# Squares that vanish on the high-spin state: the three half-filled orbitals of ScAl⁺ at 3.15 Å, taken as a quartet

ScAl⁺, with its nuclei 3.15 Å apart along z. We keep 3 electrons in 3 localized ROHF/def2-TZVP orbitals of the quartet, and freeze the other 30. Half filled in the mean field: 1 = σ(Sc–Al), 2 = dyz(Sc), 3 = dxz(Sc).

H = Σ h_pq E_pq + ½ Σ (pq|rs) (E_pq E_rs − δ_qr E_ps), where E_pq = a†_p↑ a_q↑ + a†_p↓ a_q↓. It is defined by these rounded integrals, in millihartree, with h_pq = h_qp and (pq|rs) = (qp|rs) = (rs|pq). Any others are zero.
h11 = −855, h22 = −1042, h33 = −1042
(11|11) = 267, (11|22) = 240, (11|33) = 240, (22|22) = 453, (22|33) = 421, (33|33) = 453
(12|12) = 13, (13|13) = 13, (23|23) = 16

Proved bounds are rounded outwards. Means, estimates and other approximate numbers below are rounded one at a time, so a list of them can miss its exact total in the last digit, and one that shows as zero may just be small.

The determinant |↑↑↑⟩, with every spin up, is the only one with its spin, so it is an exact eigenstate. Its energy is E₀ = −855 − 1042 − 1042 + 240 + 240 + 421 − 13 − 13 − 16 = −2080. Is it the lowest state of 3 electrons, and by how much? The aim is to decide that by writing H − E₀ as a sum of squares |A|² = A†A with nothing left over.

Diagonalizing in floating point finds no lower state, so try to prove that there is none.

## Which squares can appear

The squares must add up to zero in this state, so each A must annihilate it. Write E12 for E_pq with p = 1 and q = 2, n1 = E11 and T12 = E12 + E21. The state has no singlet pair to remove and no room to add one, so P_pp = a_p↓ a_p↑ and P_pq = a_q↓ a_p↑ + a_p↓ a_q↑ annihilate it, and so do their adjoints. No electron can move either, so E_pq − δ_pq annihilates it too. Operators that remove a triplet pair don't, so the repulsion of triplet pairs has to be disposed of in some other way. Between the pairs pq and rs it is (pr|qs) − (ps|qr), with the lower triangle
12: 227
13: 0, 227
23: 0, 0, 405

## Cancelling the triplet repulsion

Each electron has two partners, so for any symmetric matrix λ we may subtract λ(1) + λ(2) from the repulsion of every pair if we add 2 λ to h. With three orbitals, λ has just as many elements as the triplet matrix, and cancels it exactly. The diagonal needs λ_pp + λ_qq = (pp|qq) − (pq|pq), and the rest λ_pq = (pq|rr) − (pr|rq), where r is the third orbital:
λ11 = 24.5, λ22 = 202.5, λ33 = 202.5

What remains is H − E₀ = Σ M_xy P_x†P_y + f. Between the pairs pq and rs, M is half of (pr|qs) + (ps|qr) for the shifted repulsion:
P11: 218
P22: 13, 48
P33: 13, 16, 48
P12: 0, 0, 0, 13
P13: 0, 0, 0, 0, 13
P23: 0, 0, 0, 0, 0, 16
The one-electron part f vanishes in the high-spin state. With its highest level taken as zero, it is
f = 169 − 169 n1

## Paying for the one-electron part

Let N_s = Σ |P_pp|² + ½ Σ_{p<q} |P_pq|² count the singlet pairs. It equals (3.75 − S(S + 1))/2 for total spin S, and so does the same sum for the adjoints. Call the margin of a matrix the largest γ for which its quadratic form is still a sum of squares after subtracting γ N_s. It is the lowest eigenvalue between normalized pairs, which we round down and check exactly. M has the margin 26, but f favours pairing the electrons in its lowest eigenvectors, and has to be paid for first.

The squares of the adjoints supply one-electron terms. For different p, q and r,
P_pp P_pp† − P_pp† P_pp = 1 − n_p
P_pq P_pq† − P_pq† P_pq = 2 − n_p − n_q
P_pq P_pp† − P_pp† P_pq = −E_pq
P_rq P_rp† − P_rp† P_rq = −E_pq
So look for a symmetric Q with Σ Q_xy (P_y P_x† − P_x† P_y) = f, up to a multiple of the fixed number of electrons. Then what remains is Σ Q_xy P_y P_x† + Σ (M − Q)_xy P_x†P_y. The simplest solution pays for each level with its own P_pp, and for each hop with the P_pp of the lower of its two orbitals:
Q(P11, P11) = 169
Q has the margin 0 and M − Q has 26, so H − E₀ ≥ 26 N_s.

There are more unknowns than equations, so the other pairs can share the load. A numerical search for the largest total margin reaches about 26.0 (computed, not proved), and its rounded Q gains nothing over the simplest solution, so we keep the simplest one.

## Result

So it is proved that the multiplet with S = 3/2 is the only ground state of this Hamiltonian, as Hund's first rule would suggest, with the energy −2080 exactly, and that every other spin lies above it by at least the amount in the table. Only these orbitals take part, and they were optimized for one spin, so this doesn't settle the molecule's own spin.
The last column comes from diagonalizing in floating point, and isn't part of the proof.

| S | N_s | lower bound on its energy minus E₀ | computed |
| --- | --- | --- | --- |
| 1/2 | 1.5 | 39 | 39.0 |

# The same method for the three half-filled orbitals of ZnS⁺ at 1.76 Å, taken as a quartet

ZnS⁺, with its nuclei 1.76 Å apart along z. We keep 3 electrons in 3 localized ROHF/def2-SVP orbitals of the quartet, and freeze the other 42. Half filled in the mean field: 1 = px(S), 2 = py(S), 3 = s(Zn).

H = Σ h_pq E_pq + ½ Σ (pq|rs) (E_pq E_rs − δ_qr E_ps), where E_pq = a†_p↑ a_q↑ + a†_p↓ a_q↓. It is defined by these rounded integrals, in millihartree, with h_pq = h_qp and (pq|rs) = (qp|rs) = (rs|pq). Any others are zero.
h11 = −1420, h22 = −1420, h33 = −940
(11|11) = 481, (11|22) = 429, (11|33) = 224, (22|22) = 481, (22|33) = 224, (33|33) = 358
(12|12) = 26, (13|13) = 4, (23|23) = 4

The determinant |↑↑↑⟩, with every spin up, is the only one with its spin, so it is an exact eigenstate. Its energy is E₀ = −1420 − 1420 − 940 + 429 + 224 + 224 − 26 − 4 − 4 = −2937. Is it the lowest state of 3 electrons, and by how much? The aim is to decide that by writing H − E₀ as a sum of squares |A|² = A†A with nothing left over.

Let E be the lowest energy. Diagonalizing in floating point puts it below E₀, so first prove that.

## A trial state

H is small enough to diagonalize numerically, so we use the ground state and its energy to choose a short trial state, allowing up to seven configurations and 26 determinants in all. For an upper bound, mix these configurations, where |2↑0⟩ means a†_1↑ a†_1↓ a†_2↑ acting on the vacuum, and so on:
φ1 = |2↑0⟩
φ2 = |0↑2⟩
The determinant |2↑0⟩ has the energy −2·1420 − 1420 + 481 + 2·429 − 26 = −2947. By the Slater–Condon rules, the lower triangle of ⟨φi|H + 2947|φj⟩ is
φ1: 0
φ2: 4, 449
Take ψ = 100 φ1 − φ2. Then ⟨ψ|H + 2947|ψ⟩ = −351 and ⟨ψ|ψ⟩ = 10001, so E ≤ −2947 − 351/10001 ≤ −2947.0.

That is at least 10 below E₀, so the high-spin state isn't the ground state, and something must be left over. The same squares will then bound how much lower the other spins can be.

## Which squares can appear

The state has no singlet pair to remove and no room to add one, so P_pp = a_p↓ a_p↑ and P_pq = a_q↓ a_p↑ + a_p↓ a_q↑ annihilate it, and so do their adjoints. Operators that remove a triplet pair don't, so the repulsion of triplet pairs has to be disposed of in some other way. Between the pairs pq and rs it is (pr|qs) − (ps|qr), with the lower triangle
12: 403
13: 0, 220
23: 0, 0, 220

## Cancelling the triplet repulsion

Each electron has two partners, so for any symmetric matrix λ we may subtract λ(1) + λ(2) from the repulsion of every pair if we add 2 λ to h. The diagonal needs λ_pp + λ_qq = (pp|qq) − (pq|pq), and the rest λ_pq = (pq|rr) − (pr|rq), where r is the third orbital:
λ11 = 201.5, λ22 = 201.5, λ33 = 18.5

What remains is H − E₀ = Σ M_xy P_x†P_y + f. Between the pairs pq and rs, M is half of (pr|qs) + (ps|qr) for the shifted repulsion:
P11: 78
P22: 26, 78
P33: 4, 4, 321
P12: 0, 0, 0, 26
P13: 0, 0, 0, 0, 4
P23: 0, 0, 0, 0, 0, 4
The one-electron part f vanishes in the high-spin state. With its highest level taken as zero, it is
f = 228 − 114 n1 − 114 n2

## Paying for the one-electron part

Let N_s = Σ |P_pp|² + ½ Σ_{p<q} |P_pq|² count the singlet pairs. It equals (3.75 − S(S + 1))/2 for total spin S, and so does the same sum for the adjoints. M has the margin 8, but f favours pairing the electrons in its lowest eigenvectors, and has to be paid for first.

The simplest solution pays for each level with its own P_pp, and for each hop with the P_pp of the lower of its two orbitals:
Q(P11, P11) = 114, Q(P22, P22) = 114
Q has the margin 0 and M − Q has −62, so H − E₀ ≥ −62 N_s.

A numerical search for the largest total margin reaches about −6.7 (computed, not proved), and its rounded Q is
Q(P11, P11) = 85, Q(P22, P22) = 85, Q(P12, P12) = 29, Q(P11, P22) = 26
Q has the margin 0 and M − Q has −7.1, so H − E₀ ≥ −7.1 N_s.

## Result

So it is proved that the ground state of this Hamiltonian lies between 10 and 10.7 below the high-spin state, and that each spin obeys the bound in the table.
The last column comes from diagonalizing in floating point, and isn't part of the proof.

| S | N_s | lower bound on its energy minus E₀ | computed |
| --- | --- | --- | --- |
| 1/2 | 1.5 | −10.65 | −10.0 |

# The same method for the three half-filled orbitals of ZnS⁺ at 3.15 Å, taken as a quartet

ZnS⁺, with its nuclei 3.15 Å apart along z. We keep 3 electrons in 3 localized ROHF/def2-SVP orbitals of the quartet, and freeze the other 42. Half filled in the mean field: 1 = px(S), 2 = py(S), 3 = s(Zn).

H = Σ h_pq E_pq + ½ Σ (pq|rs) (E_pq E_rs − δ_qr E_ps), where E_pq = a†_p↑ a_q↑ + a†_p↓ a_q↓. It is defined by these rounded integrals, in millihartree, with h_pq = h_qp and (pq|rs) = (qp|rs) = (rs|pq). Any others are zero.
h11 = −1250, h22 = −1250, h33 = −896
(11|11) = 489, (11|22) = 434, (11|33) = 174, (22|22) = 489, (22|33) = 174, (33|33) = 327
(12|12) = 27, (13|13) = 3, (23|23) = 3

The determinant |↑↑↑⟩, with every spin up, is the only one with its spin, so it is an exact eigenstate. Its energy is E₀ = −1250 − 1250 − 896 + 434 + 174 + 174 − 27 − 3 − 3 = −2647. Is it the lowest state of 3 electrons, and by how much? The aim is to decide that by writing H − E₀ as a sum of squares |A|² = A†A with nothing left over.

Diagonalizing in floating point finds no lower state, so try to prove that there is none.

## Which squares can appear

The state has no singlet pair to remove and no room to add one, so P_pp = a_p↓ a_p↑ and P_pq = a_q↓ a_p↑ + a_p↓ a_q↑ annihilate it, and so do their adjoints. Operators that remove a triplet pair don't, so the repulsion of triplet pairs has to be disposed of in some other way. Between the pairs pq and rs it is (pr|qs) − (ps|qr), with the lower triangle
12: 407
13: 0, 171
23: 0, 0, 171

## Cancelling the triplet repulsion

Each electron has two partners, so for any symmetric matrix λ we may subtract λ(1) + λ(2) from the repulsion of every pair if we add 2 λ to h. The diagonal needs λ_pp + λ_qq = (pp|qq) − (pq|pq), and the rest λ_pq = (pq|rr) − (pr|rq), where r is the third orbital:
λ11 = 203.5, λ22 = 203.5, λ33 = −32.5

What remains is H − E₀ = Σ M_xy P_x†P_y + f. Between the pairs pq and rs, M is half of (pr|qs) + (ps|qr) for the shifted repulsion:
P11: 82
P22: 27, 82
P33: 3, 3, 392
P12: 0, 0, 0, 27
P13: 0, 0, 0, 0, 3
P23: 0, 0, 0, 0, 0, 3
The one-electron part f vanishes in the high-spin state. With its highest level taken as zero, it is
f = 118 − 118 n3

## Paying for the one-electron part

Let N_s = Σ |P_pp|² + ½ Σ_{p<q} |P_pq|² count the singlet pairs. It equals (3.75 − S(S + 1))/2 for total spin S, and so does the same sum for the adjoints. M has the margin 6, but f favours pairing the electrons in its lowest eigenvectors, and has to be paid for first.

The simplest solution pays for each level with its own P_pp, and for each hop with the P_pp of the lower of its two orbitals:
Q(P33, P33) = 118
Q has the margin 0 and M − Q has 6, so H − E₀ ≥ 6 N_s.

A numerical search for the largest total margin reaches about 6.0 (computed, not proved), and its rounded Q gains nothing over the simplest solution, so we keep the simplest one.

## Result

So it is proved that the multiplet with S = 3/2 is the only ground state of this Hamiltonian, as Hund's first rule would suggest, with the energy −2647 exactly, and that every other spin lies above it by at least the amount in the table. Only these orbitals take part, and they were optimized for one spin, so this doesn't settle the molecule's own spin.
The last column comes from diagonalizing in floating point, and isn't part of the proof.

| S | N_s | lower bound on its energy minus E₀ | computed |
| --- | --- | --- | --- |
| 1/2 | 1.5 | 9 | 9.0 |

# The same method for the three half-filled orbitals of ZnS⁺ at 3.75 Å, taken as a quartet

ZnS⁺, with its nuclei 3.75 Å apart along z. We keep 3 electrons in 3 localized ROHF/def2-SVP orbitals of the quartet, and freeze the other 42. Half filled in the mean field: 1 = px(S), 2 = py(S), 3 = s(Zn).

H = Σ h_pq E_pq + ½ Σ (pq|rs) (E_pq E_rs − δ_qr E_ps), where E_pq = a†_p↑ a_q↑ + a†_p↓ a_q↓. It is defined by these rounded integrals, in millihartree, with h_pq = h_qp and (pq|rs) = (qp|rs) = (rs|pq). Any others are zero.
h11 = −1179, h22 = −1179, h33 = −868
(11|11) = 487, (11|22) = 433, (11|33) = 146, (22|22) = 487, (22|33) = 146, (33|33) = 336
(12|12) = 27, (13|13) = 1, (23|23) = 1

The determinant |↑↑↑⟩, with every spin up, is the only one with its spin, so it is an exact eigenstate. Its energy is E₀ = −1179 − 1179 − 868 + 433 + 146 + 146 − 27 − 1 − 1 = −2530. Is it the lowest state of 3 electrons, and by how much? The aim is to decide that by writing H − E₀ as a sum of squares |A|² = A†A with nothing left over.

Diagonalizing in floating point finds no lower state, so try to prove that there is none.

## Which squares can appear

The state has no singlet pair to remove and no room to add one, so P_pp = a_p↓ a_p↑ and P_pq = a_q↓ a_p↑ + a_p↓ a_q↑ annihilate it, and so do their adjoints. Operators that remove a triplet pair don't, so the repulsion of triplet pairs has to be disposed of in some other way. Between the pairs pq and rs it is (pr|qs) − (ps|qr), with the lower triangle
12: 406
13: 0, 145
23: 0, 0, 145

## Cancelling the triplet repulsion

Each electron has two partners, so for any symmetric matrix λ we may subtract λ(1) + λ(2) from the repulsion of every pair if we add 2 λ to h. The diagonal needs λ_pp + λ_qq = (pp|qq) − (pq|pq), and the rest λ_pq = (pq|rr) − (pr|rq), where r is the third orbital:
λ11 = 203, λ22 = 203, λ33 = −58

What remains is H − E₀ = Σ M_xy P_x†P_y + f. Between the pairs pq and rs, M is half of (pr|qs) + (ps|qr) for the shifted repulsion:
P11: 81
P22: 27, 81
P33: 1, 1, 452
P12: 0, 0, 0, 27
P13: 0, 0, 0, 0, 1
P23: 0, 0, 0, 0, 0, 1
The one-electron part f vanishes in the high-spin state. With its highest level taken as zero, it is
f = 211 − 211 n3

## Paying for the one-electron part

Let N_s = Σ |P_pp|² + ½ Σ_{p<q} |P_pq|² count the singlet pairs. It equals (3.75 − S(S + 1))/2 for total spin S, and so does the same sum for the adjoints. M has the margin 2, but f favours pairing the electrons in its lowest eigenvectors, and has to be paid for first.

The simplest solution pays for each level with its own P_pp, and for each hop with the P_pp of the lower of its two orbitals:
Q(P33, P33) = 211
Q has the margin 0 and M − Q has 2, so H − E₀ ≥ 2 N_s.

A numerical search for the largest total margin reaches about 2.0 (computed, not proved), and its rounded Q gains nothing over the simplest solution, so we keep the simplest one.

## Result

So it is proved that the multiplet with S = 3/2 is the only ground state of this Hamiltonian, as Hund's first rule would suggest, with the energy −2530 exactly, and that every other spin lies above it by at least the amount in the table. Only these orbitals take part, and they were optimized for one spin, so this doesn't settle the molecule's own spin.
The last column comes from diagonalizing in floating point, and isn't part of the proof.

| S | N_s | lower bound on its energy minus E₀ | computed |
| --- | --- | --- | --- |
| 1/2 | 1.5 | 3 | 3.0 |

# The same method for the four half-filled orbitals of FeH₂, taken as a quintet

FeH₂, bent to 120°. It lies in the yz plane. Bond lengths in Å: Fe–H2, Fe–H3 1.60. We keep 4 electrons in 4 localized ROHF/def2-SVP orbitals of the quintet, and freeze the other 24. Half filled in the mean field: 1 = d(Fe), 2 = dxy(Fe), 3 = dyz(Fe), 4 = dxz(Fe).

H = Σ h_pq E_pq + ½ Σ (pq|rs) (E_pq E_rs − δ_qr E_ps), where E_pq = a†_p↑ a_q↑ + a†_p↓ a_q↓. It is defined by these rounded integrals, in millihartree, with h_pq = h_qp and (pq|rs) = (qp|rs) = (rs|pq). Any others are zero.
h11 = −3117, h22 = −3138, h33 = −3041, h44 = −3069
(11|11) = 900, (11|22) = 862, (11|33) = 838, (11|44) = 832, (22|22) = 934, (22|33) = 830, (22|44) = 857, (33|33) = 866, (33|44) = 825, (44|44) = 925
(12|12) = 27, (13|13) = 22, (14|14) = 40, (23|23) = 35, (24|24) = 36, (34|34) = 34
(12|34) = −11, (13|24) = −7, (14|23) = 18

The determinant |↑↑↑↑⟩, with every spin up, is the only one with its spin, so it is an exact eigenstate. Its energy is E₀ = −3117 − 3138 − 3041 − 3069 + 862 + 838 + 832 + 830 + 857 + 825 − 27 − 22 − 40 − 35 − 36 − 34 = −7515. Is it the lowest state of 4 electrons, and by how much? The aim is to decide that by writing H − E₀ as a sum of squares |A|² = A†A with nothing left over.

Diagonalizing in floating point finds no lower state, so try to prove that there is none.

## Which squares can appear

The state has no singlet pair to remove and no room to add one, so P_pp = a_p↓ a_p↑ and P_pq = a_q↓ a_p↑ + a_p↓ a_q↑ annihilate it, and so do their adjoints. Operators that remove a triplet pair don't, so the repulsion of triplet pairs has to be disposed of in some other way. Between the pairs pq and rs it is (pr|qs) − (ps|qr), with the lower triangle
12: 835
13: 0, 816
14: 0, 0, 792
23: 0, 0, −4, 795
24: 0, −29, 0, 0, 821
34: −25, 0, 0, 0, 0, 791

## Cancelling the triplet repulsion

Each electron has three partners, so for any symmetric matrix λ we may subtract λ(1) + λ(2) from the repulsion of every pair if we add 3 λ to h. The least-squares choice is λ = (v − tr v/6)/2, where v_pq = Σ_r ((pq|rr) − (pr|rq)) is the mean field. Rounded, it is
λ11 = 413, λ22 = 417, λ33 = 393, λ44 = 394

That leaves a much smaller triplet repulsion w,
12: 5
13: 0, 10
14: 0, 0, −15
23: 0, 0, −4, −15
24: 0, −29, 0, 0, 10
34: −25, 0, 0, 0, 0, 4
Take w_pq,rs to be antisymmetric in p, q and in r, s. Up to one-electron terms, this repulsion is ¼ Σ w_pq,rs (E_rp − δ_rp)†(E_qs − δ_qs), summed over all four indices, which is a quadratic form in operators that annihilate the state. Its lowest eigenvalue is at least −9.8, so it becomes a sum of squares when 9.8 Σ |E_pq − δ_pq|² is added. That sum is four times the number of singlet pairs, so 39.2 comes off the energy of every singlet pair. The one-electron terms, ¾ Σ w_pr,qr E_pq, are −0.75 n3 − 0.75 n4, and they join h.

What remains is H − E₀ ≥ Σ M_xy P_x†P_y + f. Between the pairs pq and rs, M is half of (pr|qs) + (ps|qr) for the shifted repulsion, less 39.2 on the diagonal for each P_pp and 19.6 for each P_pq, as those have the squared norm 2:
P11: 34.8
P22: 27, 60.8
P33: 22, 35, 40.8
P44: 40, 36, 34, 97.8
P12: 0, 0, 0, 0, 9.9
P13: 0, 0, 0, 0, 0, 7.4
P14: 0, 0, 0, 0, 0, 0, 12.9
P23: 0, 0, 0, 0, 0, 0, −9, 7.9
P24: 0, 0, 0, 0, 0, 3.5, 0, 0, 21.4
P34: 0, 0, 0, 0, 5.5, 0, 0, 0, 0, 16.4
The one-electron part f vanishes in the high-spin state. With its highest level taken as zero, it is
f = 64.5 − 15.25 n1 − 24.25 n2 − 25 n4

## Paying for the one-electron part

Let N_s = Σ |P_pp|² + ½ Σ_{p<q} |P_pq|² count the singlet pairs. It equals (6 − S(S + 1))/2 for total spin S, and so does the same sum for the adjoints. M has the margin 2.1, but f favours pairing the electrons in its lowest eigenvectors, and has to be paid for first.

The simplest solution pays for each level with its own P_pp, and for each hop with the P_pp of the lower of its two orbitals:
Q(P11, P11) = 15.25, Q(P22, P22) = 24.25, Q(P44, P44) = 25
Q has the margin 0 and M − Q has −4.4, so H − E₀ ≥ −4.4 N_s.

A numerical search for the largest total margin reaches about 2.1 (computed, not proved), and its rounded Q is
Q(P11, P11) = 9.25, Q(P22, P22) = 0.25, Q(P44, P44) = 7, Q(P12, P12) = 6, Q(P24, P24) = 18
Q has the margin 0 and M − Q has 2.1, so H − E₀ ≥ 2.1 N_s.

## Result

So it is proved that the multiplet with S = 2 is the only ground state of this Hamiltonian, as Hund's first rule would suggest, with the energy −7515 exactly, and that every other spin lies above it by at least the amount in the table. Only these orbitals take part, and they were optimized for one spin, so this doesn't settle the molecule's own spin.
The last column comes from diagonalizing in floating point, and isn't part of the proof.

| S | N_s | lower bound on its energy minus E₀ | computed |
| --- | --- | --- | --- |
| 1 | 2 | 4.2 | 104.3 |
| 0 | 3 | 6.3 | 151.4 |